One hole at infinite repulsion on a graph of five sites and five bonds

Four electrons, at most one to a site, move with the hopping T for each spin, whose one-particle matrix is also called T. For this Hamiltonian H, enclose the lowest eigenvalue E₀, and compare it with the fully polarized states, for
  (a) T = −(c₁†c₂ + 3c₂†c₃ + 3c₂†c₄ + 3c₃†c₄ + c₄†c₅ + h.c.)
  (b) T = −(c₁†c₂ + 2c₂†c₃ + 3c₂†c₄ + 2c₃†c₄ + c₄†c₅ + h.c.)
  (c) T = (2c₁†c₂ + 3c₂†c₃ + 3c₂†c₄ + 3c₃†c₄ + 2c₄†c₅ + h.c.)
  (d) T = −(c₁†c₂ + 2c₂†c₃ + c₂†c₄ + 2c₃†c₄ + c₄†c₅ + h.c.)

Bounds are rounded outwards (lower ones down, upper ones up). Percentages come from the rounded numbers as printed.

(a) Split a state by the hole's site. Each hop maps one part unitarily onto another, so by Cauchy–Schwarz the energy is at least that of one particle whose amplitudes are the parts' norms, with every hopping negative (Nagaoka). For a positive vector, the least ratio of image to vector bounds that matrix from below. The negative hoppings map (1, 6, 6, 6, 1) to (−6, −37, −36, −37, −6), so E₀ ≥ −37/6 ≥ −6.1667.

Among polarized electrons the hole moves with −T. For the hole's amplitudes x in a polarized state, xᵀ(7/2 − T)x = (1/14)(7x₁ + 2x₂)² + (1/14)(2x₄ + 7x₅)² + (1/14)(6x₂ + 7x₃ + 6x₄)² + (1/14)(3x₂ + 2x₄)² + (5/14)x₄², so no polarized state lies below −7/2.

Pair the electrons instead, in singlets (i,j) = (c†ᵢ↑c†ⱼ↓ + c†ⱼ↑c†ᵢ↓)/√2, and add up one pairing for each site of the hole:
hole | singlets | amplitude a
1 | (2,5)(3,4) | 1
2 | (1,5)(3,4) | 6
3 | (1,5)(2,4) | 6
4 | (1,5)(2,3) | 6
5 | (1,4)(2,3) | 1
A hop moves one end of a singlet, and each loop of 2k sites by which two pairings differ gives their overlap a factor (−½)ᵏ⁻¹. The hops have the overlaps 1 on 1–2, 2–3, 2–4, 3–4, 4–5. So ⟨H⟩ = −2Σ |Tᵢⱼ|·overlap·aᵢaⱼ/Σ aᵢ² = −2(6 + 108 + 108 + 108 + 6)/110 = −336/55 ≤ −6.1090, and no ground state is fully polarized.

Hence −6.1667 ≤ E₀ ≤ −6.1090, a gap of 0.94% of the trial energy's depth below the spectrum's mean (at 0). Numerically (uncertified) E₀ ≈ −6.1098, so the lower bound has 99% of the slack.

(b) The negative hoppings map (5, 23, 19, 23, 5) to (−23, −112, −92, −112, −23), so E₀ ≥ −112/23 ≥ −4.8696.

For the hole's amplitudes x in a polarized state, xᵀ(7/2 − T)x = (1/14)(7x₁ + 2x₂)² + (1/14)(2x₄ + 7x₅)² + (1/14)(4x₂ + 7x₃ + 4x₄)² + (1/406)(29x₂ + 26x₄)² + (165/406)x₄², so no polarized state lies below −7/2.

Pair the electrons instead:
hole | singlets | amplitude a
1 | (2,5)(3,4) | 1
2 | (1,5)(3,4) | 5
3 | (1,5)(2,4) | 4
4 | (1,5)(2,3) | 5
5 | (1,4)(2,3) | 1
The hops have the overlaps 1 on 1–2, 2–3, 2–4, 3–4, 4–5. So ⟨H⟩ = −2(5 + 40 + 75 + 40 + 5)/68 = −165/34 ≤ −4.8529, and no ground state is fully polarized.

Hence −4.8696 ≤ E₀ ≤ −4.8529, a gap of 0.34% of the trial energy's depth below the spectrum's mean (at 0). Numerically E₀ ≈ −4.8541, so the lower bound has 93% of the slack.

(c) The negative hoppings map (5, 16, 15, 16, 5) to (−32, −103, −96, −103, −32), so E₀ ≥ −103/16 = −6.4375.

Here −T already has only negative hoppings, so a polarized state is a ground state. The amplitudes (3, 9, 8, 9, 3) go to (−18, −57, −54, −57, −18), and ⟨H⟩ = −1566/244 = −783/122 ≤ −6.4180.

Hence −6.4375 ≤ E₀ ≤ −6.4180, a gap of 0.30% of the trial energy's depth below the spectrum's mean (at 0). Numerically E₀ ≈ −6.4244, so the lower bound has 67% of the slack.

(d) The negative hoppings map (5, 16, 18, 16, 5) to (−16, −57, −64, −57, −16), so E₀ ≥ −57/16 = −3.5625.

For the hole's amplitudes x in a polarized state, xᵀ(3 − T)x = (1/3)(3x₁ + x₂)² + (1/3)(x₄ + 3x₅)² + (1/3)(2x₂ + 3x₃ + 2x₄)² + (1/12)(4x₂ − x₄)² + (5/4)x₄², so no polarized state lies below −3.

Pair the electrons instead:
hole | singlets | amplitude a
1 | (2,5)(3,4) | 2
2 | (1,5)(3,4) | 6
3 | (1,5)(2,4) | 7
4 | (1,5)(2,3) | 6
5 | (1,4)(2,3) | 2
The hops have the overlaps 1 on 1–2, 2–3, 2–4, 3–4, 4–5. So ⟨H⟩ = −2(12 + 84 + 36 + 84 + 12)/129 = −152/43 ≤ −3.5348, and no ground state is fully polarized.

Hence −3.5625 ≤ E₀ ≤ −3.5348, a gap of 0.78% of the trial energy's depth below the spectrum's mean (at 0). Numerically E₀ ≈ −3.5414, so the lower bound has 76% of the slack.